# What squares of pair operators can't prove: three Ti–Cl σ bonds of TiCl₄

TiCl₄, tetrahedral at the metal. Bond lengths in Å: Ti–Cl3, Ti–Cl4, Ti–Cl5 2.25. We keep 6 electrons in 6 localized RHF/def2-SVP orbitals, and freeze the other 84. Filled in the mean field: 1 = σ(Ti–Cl3), 2 = σ(Ti–Cl4), 3 = σ(Ti–Cl5). Empty: 4 = σ*(Ti–Cl3), 5 = σ*(Ti–Cl4), 6 = σ*(Ti–Cl5). Only the repulsion integrals that round to at least 20 millihartree in size are kept, and the mean field of the others is included in h.

H = Σ h_pq E_pq + ½ Σ (pq|rs) (E_pq E_rs − δ_qr E_ps), where E_pq = a†_p↑ a_q↑ + a†_p↓ a_q↓. It is defined by these rounded integrals, in units of 10 millihartree, with h_pq = h_qp and (pq|rs) = (qp|rs) = (rs|pq). Any others are zero.
h11 = −213, h22 = −213, h33 = −213, h44 = −172, h55 = −172, h66 = −172, h12 = −2, h13 = −2, h14 = −9, h23 = −2, h25 = −9, h36 = −9, h45 = 15, h46 = 15, h56 = 15
(11|11) = 57, (11|22) = 21, (11|33) = 21, (11|44) = 35, (11|55) = 28, (11|66) = 28, (22|22) = 57, (22|33) = 21, (22|44) = 28, (22|55) = 35, (22|66) = 28, (33|33) = 57, (33|44) = 28, (33|55) = 28, (33|66) = 35, (44|44) = 43, (44|55) = 39, (44|66) = 39, (55|55) = 43, (55|66) = 39, (66|66) = 43
(14|14) = 7, (25|25) = 7, (36|36) = 7, (45|45) = 2, (46|46) = 2, (56|56) = 2
(11|14) = −7, (11|25) = 4, (11|36) = 4, (11|45) = −2, (11|46) = −2, (11|56) = −2, (22|14) = 4, (22|25) = −7, (22|36) = 4, (22|45) = −2, (22|46) = −2, (22|56) = −2, (33|14) = 4, (33|25) = 4, (33|36) = −7, (33|45) = −2, (33|46) = −2, (33|56) = −2, (44|14) = 5, (44|15) = −2, (44|16) = −2, (44|25) = 7, (44|36) = 7, (44|45) = −5, (44|46) = −5, (44|56) = −4, (55|14) = 7, (55|24) = −2, (55|25) = 5, (55|26) = −2, (55|36) = 7, (55|45) = −5, (55|46) = −4, (55|56) = −5, (66|14) = 7, (66|25) = 7, (66|34) = −2, (66|35) = −2, (66|36) = 5, (66|45) = −4, (66|46) = −5, (66|56) = −5
(14|25) = 2, (14|36) = 2, (14|45) = −2, (14|46) = −2, (25|36) = 2, (25|45) = −2, (25|56) = −2, (36|46) = −2, (36|56) = −2

Proved bounds are rounded outwards, and gaps and percentages come from the printed numbers. Means, estimates and other approximate numbers below are rounded one at a time, so a list of them can miss its exact total in the last digit, and one that shows as zero may just be small.

A lower bound L on the lowest energy E of 6 electrons is proved by writing H − L as a sum of squares |A|² = A†A, plus terms that vanish for 6 electrons. Suppose that each A is a linear combination of annihilators and products of two annihilators, or is the adjoint of one. These are the D and Q conditions on the two-electron density matrix. How high can L be? It can't exceed the mean of H under any linear rule for taking means that gives 1 the mean 1, those vanishing terms the mean 0, and each such square a nonnegative mean, even if no state has those means. The aim is to build such a rule by hand, with as low an energy as possible, and then to find a square of another type that rules it out.

## How pairs couple

The mean-field determinant Φ = |222000⟩ has the energy −2·213 − 2·213 − 2·213 + 57 + 57 + 57 + 4·21 + 4·21 + 4·21 = −855. Let P_pp = a_p↓ a_p↑ and P_pq = a_q↓ a_p↑ + a_p↓ a_q↑ remove singlet pairs, and let R_pq = (√2 a_q↑ a_p↑, a_q↓ a_p↑ + a_q↑ a_p↓, √2 a_q↓ a_p↓) remove a triplet pair. Write P12 for P_pq with p = 1 and q = 2, and so on. Each of these operators with p ≠ q is √2 times a normalized one.

H moves a normalized pair from the filled orbitals i, j to the empty orbitals a, b with the amplitude (ia|jb) + (ib|ja) for a singlet and (ia|jb) − (ib|ja) for a triplet, except that each doubly occupied orbital brings a factor 1/√2. Where that factor occurs once, we use 0.7, which keeps the numbers rational and just shrinks that excitation by 1%.

| singlet from | to 44 | to 45 | to 46 | to 55 | to 56 | to 66 |
| --- | --- | --- | --- | --- | --- | --- |
| 11 | 7 | 0 | 0 | 0 | 0 | 0 |
| 12 | 0 | 2 | 0 | 0 | 0 | 0 |
| 13 | 0 | 0 | 2 | 0 | 0 | 0 |
| 22 | 0 | 0 | 0 | 7 | 0 | 0 |
| 23 | 0 | 0 | 0 | 0 | 2 | 0 |
| 33 | 0 | 0 | 0 | 0 | 0 | 7 |

| triplet from | to 45 | to 46 | to 56 |
| --- | --- | --- | --- |
| 12 | 2 | 0 | 0 |
| 13 | 0 | 2 | 0 |
| 23 | 0 | 0 | 2 |

## A density matrix that no state has

In a real state, each excitation with the amplitude t has to be paid for with a probability t² of being excited. But pair operators can't tell whether several excitations share the same probability. Choose some filled orbitals and as many empty ones, and let Ω be Φ with all the electrons of the first moved into the second. Match the pairs in the first set one-to-one with those in the second, singlets with singlets and triplets with triplets, and let χ be the sum of those pair excitations of Φ, each with the sign that lowers the energy. Then take means with
ρ = (|Φ⟩⟨Φ| + t |χ⟩⟨Φ| + t |Φ⟩⟨χ| + t² |Ω⟩⟨Ω|)/(1 + t²).
With two or more orbitals in each set, this isn't a positive operator. But if A removes two electrons, with the vectors of coefficients x on the chosen filled pairs and y on the chosen empty ones, then |AΦ| ≥ |x|, |AΩ| ≥ |y| and |⟨Aχ|AΦ⟩| ≤ |x||y|. So the mean of |A|² is at least (|x| − t|y|)²/(1 + t²) ≥ 0. The same holds if A adds two, with x and y exchanged, and operators that add or remove one electron don't see χ at all. With v = −⟨χ|H|Φ⟩, which is the sum of the sizes of the matched amplitudes with each triplet counted three times, and Δ for the energy of Ω above Φ, the mean of H lies (2tv − t²Δ)/(1 + t²) below that in Φ. The best t makes this √(Δ²/4 + v²) − Δ/2. Of the choices that empty just one orbital, the table has only the main ones.

| emptied | filled | v for the best matching | Δ | lowering |
| --- | --- | --- | --- | --- |
| 1 | 4 | 7 | 124 | 0.39 |
| 2 | 5 | 7 | 124 | 0.39 |
| 3 | 6 | 7 | 124 | 0.39 |
| 12 | 45 | 7 + 2 + 7 + 3·2 = 22 | 260 | 1.85 |
| 12 | 46 | 7 | 274 | 0.18 |
| 12 | 56 | 7 | 274 | 0.18 |
| 13 | 45 | 7 | 274 | 0.18 |
| 13 | 46 | 7 + 2 + 7 + 3·2 = 22 | 260 | 1.85 |
| 13 | 56 | 7 | 274 | 0.18 |
| 23 | 45 | 7 | 274 | 0.18 |
| 23 | 46 | 7 | 274 | 0.18 |
| 23 | 56 | 7 + 2 + 7 + 3·2 = 22 | 260 | 1.85 |
| 123 | 456 | 7 + 2 + 2 + 7 + 2 + 7 + 3·2 + 3·2 + 3·2 = 45 | 408 | 4.90 |

The best choice has Ω = |000222⟩ and
χ = (−P44†P11 − 0.5 P45†P12 − 0.5 P46†P13 − P55†P22 − 0.5 P56†P23 − P66†P33 − 0.5 R45†·R12 − 0.5 R46†·R13 − 0.5 R56†·R23) Φ.
The best t is the unrounded lowering divided by v, so take t = 0.11. The mean of H is then −855 − 4.9632/1.0121 ≤ −859.90, and no proof from these squares can give a higher L.

For comparison, diagonalizing gives E ≈ −856.62, and solving the semidefinite program shows that the best such proof gives L ≈ −860.87 (both computed, not proved). So the true correlation energy is about 1.62, these squares allow 5.87, and ρ accounts for 77% of the difference.

## Looking for a square that it makes negative

The flaw in ρ is that one rare event, Ω, supports many excitations at once. An operator that undoes one electron's excitation can see that, because it meets every pair excitation that this electron is part of. So try squares of A + Σ c B, where A is E_ia, or the spin vector S_ia = ½ a_i† σ a_a with σ the Pauli matrices, and each B is an excitation E_bj or S_bj. Here i and j are among the orbitals that Ω empties, and a and b among those that it fills. Leaving out the factor 1/(1 + t²), the mean of |E_ia|² is 2t², from Ω, that of |E_bj|² is 2, from Φ, and that of E_ia†E_bj is t m, where m = ⟨χ|E_ai E_bj|Φ⟩. Different B have no cross terms. The best coefficients are therefore c = −t m/2, and leave (2 − Σ m²/2) t². For spin vectors, with m = ⟨χ|S_ai·S_bj|Φ⟩, each 2 becomes 1.5.

| A | m | lowest mean, divided by t² |
| --- | --- | --- |
| E14 | −2 with E41, −4 with E52, −4 with E63 | −16.00 |
| E25 | −4 with E41, −2 with E52, −4 with E63 | −16.00 |
| E36 | −4 with E41, −4 with E52, −2 with E63 | −16.00 |

The lowest mean is exactly zero for the other choices of A, which are E15, E16, E24, E26, E34, E35, S14, S15, S16, S24, S25, S26, S34, S35 and S36.

So ρ fails the G condition. Take the square |E14 + 0.11 E41 + 0.22 E52 + 0.22 E63|². Its values in Φ, between Φ and χ, and in Ω are 0.2178, −1.98 and 2, so its mean is
(0.2178 − 3.96 t + 2 t²)/(1 + t²) ≈ −0.19.
A square can't have a negative mean in any state, so no state, pure or mixed, has the one- and two-electron density matrices of ρ.

## What such squares add to the proof

A square can raise L only if it is negative under every rule that reaches L, and it stays useful in a tight proof only if it is nearly zero in the true ground state. These can pull apart, so beside each of the most negative ones, up to five in all, try the same operators with the coefficients that make it smallest in the ground state. The last column is the rise in the best L when that one square is allowed too (computed, not proved).

| operator to square | mean with ρ | mean in the ground state | rise in L |
| --- | --- | --- | --- |
| E14 + 0.11 E41 + 0.22 E52 + 0.22 E63 | −0.191 | 0.148 | 0.81 |
| E14 + 0.06 E41 + 0.03 E52 + 0.03 E63 | −0.044 | 0.001 | 0.32 |
| E25 + 0.22 E41 + 0.11 E52 + 0.22 E63 | −0.191 | 0.148 | 0.81 |
| E25 + 0.03 E41 + 0.06 E52 + 0.03 E63 | −0.044 | 0.001 | 0.32 |
| E36 + 0.22 E41 + 0.22 E52 + 0.11 E63 | −0.191 | 0.148 | 0.81 |
| E36 + 0.03 E41 + 0.03 E52 + 0.06 E63 | −0.044 | 0.001 | 0.32 |

## Result

It is proved that squares of pair operators alone can't give a bound above −859.90 for this Hamiltonian, which is about 33 millihartree below the computed E. With all the squares in the last table they would give about −859.37, and with every square of a one-electron operator (the full G condition) about −856.65.

# The same method for three Ti–Cl σ bonds of TiCl₄ with its Ti–Cl2, Ti–Cl3, Ti–Cl4 and Ti–Cl5 bonds stretched to 2.60 Å

TiCl₄, tetrahedral at the metal, with its Ti–Cl2, Ti–Cl3, Ti–Cl4 and Ti–Cl5 bonds stretched from 2.25 to 2.60 Å. We keep 6 electrons in 6 localized RHF/def2-SVP orbitals, and freeze the other 84. Filled in the mean field: 1 = σ(Ti–Cl3), 2 = σ(Ti–Cl4), 3 = σ(Ti–Cl5). Empty: 4 = σ*(Ti–Cl3), 5 = σ*(Ti–Cl4), 6 = σ*(Ti–Cl5). Only the repulsion integrals that round to at least 20 millihartree in size are kept, and the mean field of the others is included in h.

H = Σ h_pq E_pq + ½ Σ (pq|rs) (E_pq E_rs − δ_qr E_ps), where E_pq = a†_p↑ a_q↑ + a†_p↓ a_q↓. It is defined by these rounded integrals, in units of 10 millihartree, with h_pq = h_qp and (pq|rs) = (qp|rs) = (rs|pq). Any others are zero.
h11 = −183, h22 = −183, h33 = −183, h44 = −166, h55 = −166, h66 = −166, h12 = −1, h13 = −1, h14 = −10, h23 = −1, h25 = −10, h36 = −10, h45 = 5, h46 = 5, h56 = 5
(11|11) = 50, (11|22) = 18, (11|33) = 18, (11|44) = 33, (11|55) = 25, (11|66) = 25, (22|22) = 50, (22|33) = 18, (22|44) = 25, (22|55) = 33, (22|66) = 25, (33|33) = 50, (33|44) = 25, (33|55) = 25, (33|66) = 33, (44|44) = 42, (44|55) = 37, (44|66) = 37, (55|55) = 42, (55|66) = 37, (66|66) = 42
(14|14) = 8, (25|25) = 8, (36|36) = 8, (45|45) = 2, (46|46) = 2, (56|56) = 2
(11|14) = −6, (11|25) = 4, (11|36) = 4, (22|14) = 4, (22|25) = −6, (22|36) = 4, (33|14) = 4, (33|25) = 4, (33|36) = −6, (44|14) = 6, (44|15) = −2, (44|16) = −2, (44|25) = 8, (44|36) = 8, (44|45) = −4, (44|46) = −4, (44|56) = −4, (55|14) = 8, (55|24) = −2, (55|25) = 6, (55|26) = −2, (55|36) = 8, (55|45) = −4, (55|46) = −4, (55|56) = −4, (66|14) = 8, (66|25) = 8, (66|34) = −2, (66|35) = −2, (66|36) = 6, (66|45) = −4, (66|46) = −4, (66|56) = −4
(14|25) = 3, (14|36) = 3, (14|45) = −2, (14|46) = −2, (14|56) = −2, (25|36) = 3, (25|45) = −2, (25|46) = −2, (25|56) = −2, (36|45) = −2, (36|46) = −2, (36|56) = −2

A lower bound L on the lowest energy E of 6 electrons is proved by writing H − L as a sum of squares |A|² = A†A, plus terms that vanish for 6 electrons. Suppose that each A is a linear combination of annihilators and products of two annihilators, or is the adjoint of one.

## How pairs couple

The mean-field determinant Φ = |222000⟩ has the energy −2·183 − 2·183 − 2·183 + 50 + 50 + 50 + 4·18 + 4·18 + 4·18 = −732.

| singlet from | to 44 | to 45 | to 46 | to 55 | to 56 | to 66 |
| --- | --- | --- | --- | --- | --- | --- |
| 11 | 8 | 0 | 0 | 0 | 0 | 0 |
| 12 | 0 | 3 | 0 | 0 | 0 | 0 |
| 13 | 0 | 0 | 3 | 0 | 0 | 0 |
| 22 | 0 | 0 | 0 | 8 | 0 | 0 |
| 23 | 0 | 0 | 0 | 0 | 3 | 0 |
| 33 | 0 | 0 | 0 | 0 | 0 | 8 |

| triplet from | to 45 | to 46 | to 56 |
| --- | --- | --- | --- |
| 12 | 3 | 0 | 0 |
| 13 | 0 | 3 | 0 |
| 23 | 0 | 0 | 3 |

## A density matrix that no state has

Of the choices that empty just one orbital, the table has only the main ones.

| emptied | filled | v for the best matching | Δ | lowering |
| --- | --- | --- | --- | --- |
| 1 | 4 | 8 | 82 | 0.77 |
| 2 | 5 | 8 | 82 | 0.77 |
| 3 | 6 | 8 | 82 | 0.77 |
| 12 | 45 | 8 + 3 + 8 + 3·3 = 28 | 180 | 4.25 |
| 12 | 46 | 8 | 196 | 0.33 |
| 12 | 56 | 8 | 196 | 0.33 |
| 13 | 45 | 8 | 196 | 0.33 |
| 13 | 46 | 8 + 3 + 8 + 3·3 = 28 | 180 | 4.25 |
| 13 | 56 | 8 | 196 | 0.33 |
| 23 | 45 | 8 | 196 | 0.33 |
| 23 | 46 | 8 | 196 | 0.33 |
| 23 | 56 | 8 + 3 + 8 + 3·3 = 28 | 180 | 4.25 |
| 123 | 456 | 8 + 3 + 3 + 8 + 3 + 8 + 3·3 + 3·3 + 3·3 = 60 | 294 | 11.77 |

The best choice has Ω = |000222⟩ and
χ = (−P44†P11 − 0.5 P45†P12 − 0.5 P46†P13 − P55†P22 − 0.5 P56†P23 − P66†P33 − 0.5 R45†·R12 − 0.5 R46†·R13 − 0.5 R56†·R23) Φ.
The best t is the unrounded lowering divided by v, so take t = 0.2. The mean of H is then −732 − 12.24/1.04 ≤ −743.76, and no proof from these squares can give a higher L.

For comparison, diagonalizing gives E ≈ −735.73, and solving the semidefinite program shows that the best such proof gives L ≈ −752.14 (both computed, not proved). So the true correlation energy is about 3.73, these squares allow 20.14, and ρ accounts for 49% of the difference.

## Looking for a square that it makes negative

| A | m | lowest mean, divided by t² |
| --- | --- | --- |
| E14 | −2 with E41, −4 with E52, −4 with E63 | −16.00 |
| E25 | −4 with E41, −2 with E52, −4 with E63 | −16.00 |
| E36 | −4 with E41, −4 with E52, −2 with E63 | −16.00 |

The lowest mean is exactly zero for the other choices of A, which are E15, E16, E24, E26, E34, E35, S14, S15, S16, S24, S25, S26, S34, S35 and S36.

So ρ fails the G condition. Take the square |E14 + 0.2 E41 + 0.4 E52 + 0.4 E63|². Its values in Φ, between Φ and χ, and in Ω are 0.72, −3.6 and 2, so its mean is
(0.72 − 7.2 t + 2 t²)/(1 + t²) ≈ −0.62.
A square can't have a negative mean in any state, so no state, pure or mixed, has the one- and two-electron density matrices of ρ.

## What such squares add to the proof

The last column is the rise in the best L when that one square is allowed too (computed, not proved).

| operator to square | mean with ρ | mean in the ground state | rise in L |
| --- | --- | --- | --- |
| E14 + 0.2 E41 + 0.4 E52 + 0.4 E63 | −0.615 | 0.490 | 3.90 |
| E14 + 0.09 E41 + 0.07 E52 + 0.07 E63 | −0.173 | 0.010 | 0.02 |
| E25 + 0.4 E41 + 0.2 E52 + 0.4 E63 | −0.615 | 0.490 | 3.90 |
| E25 + 0.07 E41 + 0.09 E52 + 0.07 E63 | −0.173 | 0.010 | 0.02 |
| E36 + 0.4 E41 + 0.4 E52 + 0.2 E63 | −0.615 | 0.490 | 3.90 |
| E36 + 0.07 E41 + 0.07 E52 + 0.09 E63 | −0.173 | 0.010 | 0.02 |

## Result

It is proved that squares of pair operators alone can't give a bound above −743.76 for this Hamiltonian, which is about 80 millihartree below the computed E. With all the squares in the last table they would give about −745.42, and with every square of a one-electron operator (the full G condition) about −735.91.

# The same method for three Ti–Cl σ bonds of TiCl₄ with its Ti–Cl2, Ti–Cl3, Ti–Cl4 and Ti–Cl5 bonds stretched to 3.70 Å

TiCl₄, tetrahedral at the metal, with its Ti–Cl2, Ti–Cl3, Ti–Cl4 and Ti–Cl5 bonds stretched from 2.25 to 3.70 Å. We keep 6 electrons in 6 localized RHF/def2-SVP orbitals, and freeze the other 84. Filled in the mean field: 1 = σ(Ti–Cl3), 2 = σ(Ti–Cl4), 3 = σ(Ti–Cl5). Empty: 4 = σ*(Ti–Cl3), 5 = σ*(Ti–Cl4), 6 = σ*(Ti–Cl5). Only the repulsion integrals that round to at least 20 millihartree in size are kept, and the mean field of the others is included in h.

H = Σ h_pq E_pq + ½ Σ (pq|rs) (E_pq E_rs − δ_qr E_ps), where E_pq = a†_p↑ a_q↑ + a†_p↓ a_q↓. It is defined by these rounded integrals, in units of 10 millihartree, with h_pq = h_qp and (pq|rs) = (qp|rs) = (rs|pq). Any others are zero.
h11 = −138, h22 = −138, h33 = −138, h44 = −148, h55 = −148, h66 = −148, h14 = −18, h25 = −18, h36 = −18, h45 = 2, h46 = 2, h56 = 2
(11|11) = 37, (11|22) = 15, (11|33) = 15, (11|44) = 31, (11|55) = 20, (11|66) = 20, (22|22) = 37, (22|33) = 15, (22|44) = 20, (22|55) = 31, (22|66) = 20, (33|33) = 37, (33|44) = 20, (33|55) = 20, (33|66) = 31, (44|44) = 36, (44|55) = 30, (44|66) = 30, (55|55) = 36, (55|66) = 30, (66|66) = 36
(14|14) = 14, (25|25) = 14, (36|36) = 14
(11|14) = −6, (11|25) = 6, (11|36) = 6, (22|14) = 6, (22|25) = −6, (22|36) = 6, (33|14) = 6, (33|25) = 6, (33|36) = −6, (44|14) = 6, (44|15) = −2, (44|16) = −2, (44|24) = −2, (44|25) = 10, (44|26) = −2, (44|34) = −2, (44|35) = −2, (44|36) = 10, (44|45) = −3, (44|46) = −3, (44|56) = −3, (55|14) = 10, (55|15) = −2, (55|16) = −2, (55|24) = −2, (55|25) = 6, (55|26) = −2, (55|34) = −2, (55|35) = −2, (55|36) = 10, (55|45) = −3, (55|46) = −3, (55|56) = −3, (66|14) = 10, (66|15) = −2, (66|16) = −2, (66|24) = −2, (66|25) = 10, (66|26) = −2, (66|34) = −2, (66|35) = −2, (66|36) = 6, (66|45) = −3, (66|46) = −3, (66|56) = −3
(14|25) = 5, (14|36) = 5, (14|45) = −2, (14|46) = −2, (14|56) = −2, (25|36) = 5, (25|45) = −2, (25|46) = −2, (25|56) = −2, (36|45) = −2, (36|46) = −2, (36|56) = −2

A lower bound L on the lowest energy E of 6 electrons is proved by writing H − L as a sum of squares |A|² = A†A, plus terms that vanish for 6 electrons. Suppose that each A is a linear combination of annihilators and products of two annihilators, or is the adjoint of one.

## How pairs couple

The mean-field determinant Φ = |222000⟩ has the energy −2·138 − 2·138 − 2·138 + 37 + 37 + 37 + 4·15 + 4·15 + 4·15 = −537.

| singlet from | to 44 | to 45 | to 46 | to 55 | to 56 | to 66 |
| --- | --- | --- | --- | --- | --- | --- |
| 11 | 14 | 0 | 0 | 0 | 0 | 0 |
| 12 | 0 | 5 | 0 | 0 | 0 | 0 |
| 13 | 0 | 0 | 5 | 0 | 0 | 0 |
| 22 | 0 | 0 | 0 | 14 | 0 | 0 |
| 23 | 0 | 0 | 0 | 0 | 5 | 0 |
| 33 | 0 | 0 | 0 | 0 | 0 | 14 |

| triplet from | to 45 | to 46 | to 56 |
| --- | --- | --- | --- |
| 12 | 5 | 0 | 0 |
| 13 | 0 | 5 | 0 |
| 23 | 0 | 0 | 5 |

## A density matrix that no state has

Of the choices that empty just one orbital, the table has only the main ones.

| emptied | filled | v for the best matching | Δ | lowering |
| --- | --- | --- | --- | --- |
| 1 | 4 | 14 | 19 | 7.42 |
| 2 | 5 | 14 | 19 | 7.42 |
| 3 | 6 | 14 | 19 | 7.42 |
| 12 | 45 | 14 + 5 + 14 + 3·5 = 48 | 58 | 27.08 |
| 12 | 46 | 14 | 74 | 2.56 |
| 12 | 56 | 14 | 74 | 2.56 |
| 13 | 45 | 14 | 74 | 2.56 |
| 13 | 46 | 14 + 5 + 14 + 3·5 = 48 | 58 | 27.08 |
| 13 | 56 | 14 | 74 | 2.56 |
| 23 | 45 | 14 | 74 | 2.56 |
| 23 | 46 | 14 | 74 | 2.56 |
| 23 | 56 | 14 + 5 + 14 + 3·5 = 48 | 58 | 27.08 |
| 123 | 456 | 14 + 5 + 5 + 14 + 5 + 14 + 3·5 + 3·5 + 3·5 = 102 | 117 | 59.09 |

The best choice has Ω = |000222⟩ and
χ = (−P44†P11 − 0.5 P45†P12 − 0.5 P46†P13 − P55†P22 − 0.5 P56†P23 − P66†P33 − 0.5 R45†·R12 − 0.5 R46†·R13 − 0.5 R56†·R23) Φ.
The best t is the unrounded lowering divided by v, so take t = 0.58. The mean of H is then −537 − 78.9612/1.3364 ≤ −596.08, and no proof from these squares can give a higher L.

For comparison, diagonalizing gives E ≈ −573.45, and solving the semidefinite program shows that the best such proof gives L ≈ −655.28 (both computed, not proved). So the true correlation energy is about 36.45, these squares allow 118.28, and ρ accounts for 28% of the difference.

## Looking for a square that it makes negative

| A | m | lowest mean, divided by t² |
| --- | --- | --- |
| E14 | −2 with E41, −4 with E52, −4 with E63 | −16.00 |
| E25 | −4 with E41, −2 with E52, −4 with E63 | −16.00 |
| E36 | −4 with E41, −4 with E52, −2 with E63 | −16.00 |

The lowest mean is exactly zero for the other choices of A, which are E15, E16, E24, E26, E34, E35, S14, S15, S16, S24, S25, S26, S34, S35 and S36.

So ρ fails the G condition. Take the square |E14 + 0.58 E41 + 1.16 E52 + 1.16 E63|². Its values in Φ, between Φ and χ, and in Ω are 6.0552, −10.44 and 2, so its mean is
(6.0552 − 20.88 t + 2 t²)/(1 + t²) ≈ −4.0.
A square can't have a negative mean in any state, so no state, pure or mixed, has the one- and two-electron density matrices of ρ.

## What such squares add to the proof

The last column is the rise in the best L when that one square is allowed too (computed, not proved).

| operator to square | mean with ρ | mean in the ground state | rise in L |
| --- | --- | --- | --- |
| E14 + 0.58 E41 + 1.16 E52 + 1.16 E63 | −4.028 | 2.346 | 0.07 |
| E14 + 0.24 E41 + 0.1 E52 + 0.1 E63 | −0.491 | 0.729 | 0.00 |
| E25 + 1.16 E41 + 0.58 E52 + 1.16 E63 | −4.028 | 2.346 | 0.07 |
| E25 + 0.1 E41 + 0.24 E52 + 0.1 E63 | −0.491 | 0.729 | 0.00 |
| E36 + 1.16 E41 + 1.16 E52 + 0.58 E63 | −4.028 | 2.346 | 0.07 |
| E36 + 0.1 E41 + 0.1 E52 + 0.24 E63 | −0.491 | 0.729 | 0.00 |

## Result

It is proved that squares of pair operators alone can't give a bound above −596.08 for this Hamiltonian, which is about 226 millihartree below the computed E. With all the squares in the last table they would give about −655.19, and with every square of a one-electron operator (the full G condition) about −580.28.